Sturmian bounds for H₁₀⁹⁺ as a pentagonal prism

Nuclei 1–5 (charge 1) are at height z = 1.8, 2.55 from the z axis, at azimuths 0°, 72°, …, 288°; nuclei 6–10 (charge 1) are at height z = −1.8, 2.55 from the z axis, at azimuths 0°, 72°, …, 288°. They are held fixed. An electron in ℝ³, at distances r₁, …, r₁₀ from them, has H = −½Δ − 1/r₁ − … − 1/r₁₀ in atomic units. We enclose its ground energy E.

Bounds are rounded outwards (lower ones down, upper ones up). Gaps come from the printed bounds.

The point group D₅h makes all 10 sites equivalent. The table gives the distances Rᵢⱼ, the potential of the other charges Zⱼ, and ⟨H⟩ (rounded up) in each nucleus's own 1s orbital. Distances, overlaps and matrices are shown rounded, but used unrounded.
site | to 1–10 | Σ Zⱼ/Rᵢⱼ | 1s energy
1 | 2.998 (×2), 3.6, 4.68 (×2), 4.85 (×2), 6.04 (×2) | 2.12 | −2.60
Site 1 gives E ≤ −2.60, and merging all 10 units of charge gives E ≥ −50.

In the inner product of −½Δ + k²/2, k/rᵢ = Σₙ Pᵢₙ/n, where Pᵢₙ projects on the n² Sturmians of shell n about site i (hydrogen orbitals, all with exponent k). So H ≥ −k²/2 exactly when K = Σ ZᵢPᵢₙ/n is at most k (Birman–Schwinger). Past shell N, replacing 1/n by 1/(N+1) raises K and gives a lower bound on E, while replacing it by 0 gives an upper bound. As Σₙ Pᵢₙ = 1, either leaves a finite matrix.

For N = 1, K ≤ 5 + ½Σ ZᵢPᵢ₁, and that sum's nonzero eigenvalues are those of Mᵢⱼ = S(Rᵢⱼ)Zⱼ, with the overlap S(R) = (1+kR)e^(−kR). For a positive v, the top one lies between the least and greatest (Mv)ᵢ/vᵢ (Collatz–Wielandt). At k = 5.6, S(2.998) = 9.1×10⁻⁷ and the rest are under 0.0005. Each row sums to 1 + 2×9.1×10⁻⁷ + …, which unrounded is at most 1.001. So K ≤ 5 + 1.001/2 ≤ 5.6, and E ≥ −15.68.
For the upper bound, K ≥ Σ ZᵢPᵢ₁. At k = 1.3, S(2.998) = 0.099, S(3.6) = 0.053, S(4.68) = 0.016, S(4.85) = 0.013 and S(6.04) = 0.0034. Each row sums to 1 + 2×0.099 + 0.053 + 2×0.016 + 2×0.013 + 2×0.0034, which unrounded is at least 1.317. So K reaches 1.317 ≥ 1.3, and E ≤ −0.845.

More shells, with k tuned, give these bounds in interval arithmetic. Only functions invariant under D₅h are needed, as the ground state is positive.
N | functions | tail 10/(N+1) | lower | upper | gap/(−E) | time
1 | 1 | 5 | −15.2 | −0.8 | 482% | 10 ms
2 | 4 | 10/3 | −8.01 | −1.21 | 228% | 10 ms
3 | 10 | 5/2 | −5.29 | −1.67 | 121% | 10 ms
4 | 20 | 2 | −3.96 | −2.13 | 61% | 10 ms
6 | 56 | 10/7 | −3.10 | −2.79 | 10% | 20 ms
8 | 120 | 10/9 | −3.010 | −2.955 | 1.8% | 40 ms
12 | 364 | 10/13 | −2.994 | −2.981 | 0.44% | 0.2 s
16 | 816 | 10/17 | −2.9904 | −2.9860 | 0.15% | 1.1 s
20 | 1540 | 10/21 | −2.9896 | −2.9872 | 0.080% | 3.6 s
From N = 12 to 20 the gap falls like N^−3.3. The upper bound passes site 1's −2.60 by N = 6. An uncertified Ritz calculation in 466 Gaussians gives −2.9886.

A cut only misprices the weight beyond it. Here, uncertified, are the N = 20 trial state's weights ⟨Pᵢₙ⟩ in percent, the Gaussians' ⟨1/rᵢ⟩ = −∂E/∂Zᵢ, and the same derivative of the N = 2 lower bound.
site | n=1 | 2 | 3 | 4 | 5 | 6 | 7 | n>7 | ⟨1/rᵢ⟩ | at N=2
1 | 2.9 | 5.8 | 11.3 | 18.7 | 22.7 | 18.8 | 10.9 | 8.9 | 0.326 | 1.60
So ⟨−½Δ⟩ ≈ −2.989 + 10×0.326 ≈ 0.27.

Multiplying every length by t, at N = 16, with the nuclear repulsion U ≥ 10.57/t:
t | E | gap/(−E) | E + U at least
0.25 | [−9.9648, −9.9631] | 0.017% | 32.3
0.5 | [−5.5617, −5.5595] | 0.040% | 15.5
0.75 | [−3.8800, −3.8770] | 0.077% | 10.2
1 | [−2.9904, −2.9860] | 0.15% | 7.57
1.25 | [−2.4420, −2.4346] | 0.30% | 6.01
1.5 | [−2.074, −2.061] | 0.63% | 4.97
2 | [−1.634, −1.591] | 2.7% | 3.65